Is the CCSD density matrix that of any state? Cyclic P₃H₃ with P1–P2 at 3.2 Å, (6e, 6o)

The model geometry is Cs, with these bond lengths in Å: P1–P2 2.24; P1–P3, P2–P3 2.22; P1–H1, P2–H2 1.43; P3–H3 1.43. Angles: H3–P3–P1 93°, H1–P1–P3 93°. Dihedrals: P2–P3–P1–H1 −96°, H3–P3–P1–P2 about −92°. From there P1–P2 is set to 3.2 Å, with the other exactly given coordinates fixed. H is the Coulomb Hamiltonian of 6 electrons in the 6 natural orbitals of a ¹A′ CASSCF/cc-pVDZ solution, with 21 inner orbitals (13 a′, 8 a″) kept full. This finite model is defined by its integrals in double precision, and its lower bounds say nothing about the continuum.

Orbitals (Cs labels; main atomic weights):
1 (a′): σ(P1–H1, P2–H2); H1/H2 1s 48%, P1/P2 3p 47%
2 (a″): σ(P1–H1, P2–H2); P1/P2 3p 48%, H1/H2 1s 48%
3 (a′): mixed; P1/P2 3p 98%
4 (a″): σ*(P1–P2); P1/P2 3p 99%
5 (a′): σ*(P1–H1, P2–H2); H1/H2 1s 47%, P1/P2 3p 40%
6 (a″): σ*(P1–H1, P2–H2); H1/H2 1s 48%, P1/P2 3p 42%

The determinant Φ with occupations |222000⟩ lies at −1023.8722 hartree. E is H's lowest singlet eigenvalue, in millihartree (mEh) from there, and −E will be called the correlation energy. Which positivity conditions do the CCSD moments break, and does that take the CCSD energy below E?

Energy bounds are rounded outwards (lower ones down, upper ones up), and the Hartree–Fock, MP2, CCSD and CCSD(T) energies towards E. The bounds' gaps, and the percentages that follow, come from the printed numbers.

⟨H⟩ is linear in the one- and two-electron density matrices (the moments), so its minimum under conditions that every state obeys is a lower bound, here certified in interval arithmetic. The minimizing moments are called the optimum. With annihilators a, occupations n = a†a and their total N, ⟨B†B⟩ ≥ 0 for any linear combination B of monomials aa (D), a†a† (Q) or a†a (G). For aaa (T1) or a†aa (T2), the three-electron terms cancel in ⟨B†B + BB†⟩ ≥ 0. The moments are spin-invariant, and obey the sum rules ⟨X(N − 6)⟩ = ⟨XS_z⟩ = 0 for X = 1 or a†a.

Full CI (92 ¹A′ functions) gives a state Ψ with the leading weights |222000⟩ 0.783, |220200⟩ 0.192, |112011⟩ 0.0090, |202002⟩ 0.0024, |022020⟩ 0.0023, |110211⟩ 0.0023. Ψ proves E ≤ −89.840 and is numerically exact, so a lower bound's gap to that is its own slack. MP2, CCSD (iterated from the CISD amplitudes) and CCSD(T) are floating-point values for the same H, on the restricted Hartree–Fock solution that Φ relaxes to. Its HOMO–LUMO gap is 0.26 hartree. In mEh from Φ, it lies at −0.062, MP2 at −47.679, CCSD at −89.819 and CCSD(T) at −89.848.

The CCSD moments are symmetrized matrix elements between its left (Λ) and right states. They obey the sum rules and give its energy, but since the two states differ, squares need not be positive. Like the optima, they are uncertified. In this selection, n with no arrow counts both spins, and S is an orbital's spin.
rounded mean of | Ψ | CCSD | DQG+T1+T2 | DQG
n₁, n₂ | 1.976 | 1.976 | 1.976 | 1.975
n₃ | 1.605 | 1.605 | 1.605 | 1.612
n₄ | 0.395 | 0.395 | 0.395 | 0.389
n₅, n₆ | 0.024 | 0.024 | 0.024 | 0.025
a†₄↑a†₄↓a₃↓a₃↑ | −0.397 | −0.397 | −0.397 | −0.395
a†₆↑a†₆↓a₂↓a₂↑ | −0.054 | −0.054 | −0.054 | −0.053
a†₅↑a†₅↓a₁↓a₁↑ | −0.054 | −0.054 | −0.054 | −0.052
S₁·S₂ | −0.008 | −0.009 | −0.008 | −0.010

An eigenvalue is the least value of a condition's mean square over B with coefficients of norm 1. For the CCSD moments:
condition | eigenvalue | its operator B
D | −0.00018 | 0.65 a₄↓a₄↑ − 0.49 a₅↓a₅↑ − 0.47 a₆↓a₆↑ + 0.32 a₃↓a₃↑ + …
Q | −0.00014 | 0.67 a†₃↑a†₃↓ − 0.48 a†₂↑a†₂↓ − 0.45 a†₁↑a†₁↓ + 0.33 a†₄↑a†₄↓ + …
G | −0.00050 | 0.40 a†₂↑a₅↑ − 0.40 a†₂↓a₅↓ − 0.40 a†₁↑a₆↑ + 0.40 a†₁↓a₆↓ + 0.38 a†₃↑a₄↑ + …
T1 | above −10⁻⁵ | –
T2 | −0.0018 | 0.54 a†₃↓a₄↓a₄↑ − 0.50 n₄↑a₃↑ − 0.50 n₄↓a₃↑ + 0.35 n₃↓a₃↑ − 0.15 n₆↓a₃↑ + …

CCSD violates D, for example on orbitals 3 [mixed] and 4 [σ*(P1–P2)]. Take B₁ = a₃↓a₃↑ and B₂ = a₄↓a₄↑.
rounded mean of | Ψ | CCSD
B₁†B₁ = n₃↑n₃↓ | 0.801418 | 0.801066
B₂†B₂ = n₄↑n₄↓ | 0.196356 | 0.196490
B₁†B₂ = a†₃↑a†₃↓a₄↓a₄↑ | −0.396623 | −0.396774
In the last column the cross term's size exceeds the Cauchy–Schwarz limit √(0.801066×0.196490) = 0.396739. For B = 28B₁ + 57B₂, ⟨B†B⟩ = 784×0.801066 + 3249×0.196490 − 3192×0.396774 = −0.070854, against 0.251740 in Ψ.

CCSD violates Q, for example on orbitals 3 [mixed] and 4 [σ*(P1–P2)]. Take B₁ = a†₄↑a†₄↓ and B₂ = a†₃↑a†₃↓.
rounded mean of | Ψ | CCSD
B₁†B₁ = (1−n₄↑)(1−n₄↓) = 1 − n₄↑ − n₄↓ + n₄↑n₄↓ | 0.80137 | 0.80103
B₂†B₂ = (1−n₃↑)(1−n₃↓) = 1 − n₃↑ − n₃↓ + n₃↑n₃↓ | 0.19633 | 0.19647
B₁†B₂ = a₄↓a₄↑a†₃↑a†₃↓ = a†₃↑a†₃↓a₄↓a₄↑ | −0.39662 | −0.39677
In the last column the cross term's size exceeds the Cauchy–Schwarz limit √(0.80103×0.19647) = 0.39671. For B = B₁ + 2B₂, ⟨B†B⟩ = 0.80103 + 4×0.19647 − 4×0.39677 = −0.00017, against 0.00021 in Ψ.

CCSD violates G, for example on orbitals 2 [σ(P1–H1, P2–H2)], 3 [mixed], 4 [σ*(P1–P2)] and 5 [σ*(P1–H1, P2–H2)]. Take B₁ = a†₄↑a₂↑, B₂ = a†₄↓a₂↓ and B₃ = a†₃↑a₅↑.
rounded mean of | Ψ | CCSD
B₁†B₁ = n₂↑(1−n₄↑) = n₂↑ − n₂↑n₄↑ | 0.793094 | 0.790566
B₂†B₂ = n₂↓(1−n₄↓) = n₂↓ − n₂↓n₄↓ | 0.793094 | 0.790566
B₃†B₃ = (1−n₃↑)n₅↑ = n₅↑ − n₃↑n₅↑ | 0.002634 | 0.000384
B₁†B₂ = a†₂↑a₄↑a†₄↓a₂↓ = −a†₂↑a†₄↓a₄↑a₂↓ | 0.000095 | 0.000135
B₁†B₃ = a†₂↑a₄↑a†₃↑a₅↑ = a†₂↑a†₃↑a₅↑a₄↑ | 0.002429 | 0.003278
B₂†B₃ = a†₂↓a₄↓a†₃↑a₅↑ = a†₂↓a†₃↑a₅↑a₄↓ | 0.016844 | 0.017531
For B = B₁ + 4B₂ − 164B₃, the last column gives ⟨B†B⟩ = 0.790566 + 16×0.790566 + 26896×0.000384 + 8×0.000135 − 328×0.003278 − 1312×0.017531 = −0.307090, against 61.431382 in Ψ.

CCSD violates T2, for example on orbitals 2 [σ(P1–H1, P2–H2)], 3 [mixed] and 4 [σ*(P1–P2)]. Take B₁ = a†₃↓a₄↓a₄↑, B₂ = n₂↓a₃↑, B₃ = n₄↑a₃↑ and B₄ = n₄↓a₃↑, with {B₁†, B₂} = 0 (braces are anticommutators).
rounded mean of | Ψ | CCSD
{B₁†, B₁} = (1−n₃↓)n₄↑n₄↓ + n₃↓(1−n₄↑)(1−n₄↓) = n₃↓ − n₃↓n₄↑ − n₃↓n₄↓ + n₄↑n₄↓ | 0.99768 | 0.99748
{B₂†, B₂} = n₂↓n₃↑ + n₂↓(1−n₃↑) | 0.98792 | 0.98789
{B₃†, B₃} = n₃↑n₄↑ + (1−n₃↑)n₄↑ | 0.19749 | 0.19773
{B₄†, B₄} = n₃↑n₄↓ + (1−n₃↑)n₄↓ | 0.19749 | 0.19773
{B₁†, B₃} = a†₄↑a₄↑a₃↑a†₄↑a†₄↓a₃↓ = −a†₄↑a†₄↓a₃↓a₃↑ | 0.39662 | 0.39677
{B₁†, B₄} = a†₄↓a₄↓a₃↑a†₄↑a†₄↓a₃↓ = −a†₄↑a†₄↓a₃↓a₃↑ | 0.39662 | 0.39677
{B₂†, B₃} = n₂↓n₃↑n₄↑ + n₂↓(1−n₃↑)n₄↑ = n₂↓n₄↑ | 0.19492 | 0.19746
{B₂†, B₄} = n₂↓n₃↑n₄↓ + n₂↓(1−n₃↑)n₄↓ = n₂↓n₄↓ | 0.19482 | 0.19733
{B₃†, B₄} = n₃↑n₄↑n₄↓ + (1−n₃↑)n₄↑n₄↓ = n₄↑n₄↓ | 0.19636 | 0.19649
For B = 4B₁ + 2B₂ − 5B₃ − 5B₄, the last column gives ⟨B†B + BB†⟩ = 16×0.99748 + 4×0.98789 + 25×0.19773 + 25×0.19773 − 40×0.39677 − 40×0.39677 − 20×0.19746 − 20×0.19733 + 50×0.19649 = −0.01516, against 0.08266 in Ψ.

The lower bounds L are:
conditions | L | gap over −E | seconds
DQ | −358.854 | 299% | 0.03
DQG | −91.881 | 2.3% | 0.05
DQG+T1 | −89.953 | 0.13% | 0.09
DQG+T1+T2 | −89.849 | 0.010% | 0.4
Each comes with an identity ⟨H⟩ − L = a sum of squares, which holds for any moments that obey the sum rules. Split by condition, the certificates found give, in mEh:
certificate | moments | D | Q | G | T1 | T2 | rounding | ⟨H⟩ − L
DQ | Ψ | 133.296 | 135.717 | – | – | – | 0.001 | 269.014
DQ | CCSD | 133.365 | 135.670 | – | – | – | 0.000 | 269.035
DQG | Ψ | 0.232 | 0.153 | 1.654 | – | – | 0.002 | 2.041
DQG | CCSD | 0.203 | 0.152 | 1.706 | – | – | 0.001 | 2.062
DQG+T1 | Ψ | 0.009 | 0.015 | 0.039 | 0.050 | – | 0.000 | 0.113
DQG+T1 | CCSD | −0.013 | −0.016 | 0.111 | 0.051 | – | 0.001 | 0.134
DQG+T1+T2 | Ψ | 0.000 | 0.000 | 0.006 | 0.000 | 0.002 | 0.001 | 0.009
DQG+T1+T2 | CCSD | −0.002 | 0.000 | 0.048 | 0.002 | −0.018 | 0.000 | 0.030

CCSD is at least 0.021 mEh above E (about 0.023% of −E), although no state has its moments. CCSD(T) lies within the last pair of printed bounds, which do not say on which side of E it is. MP2 is at least 42.161 mEh above E (about 47% of −E).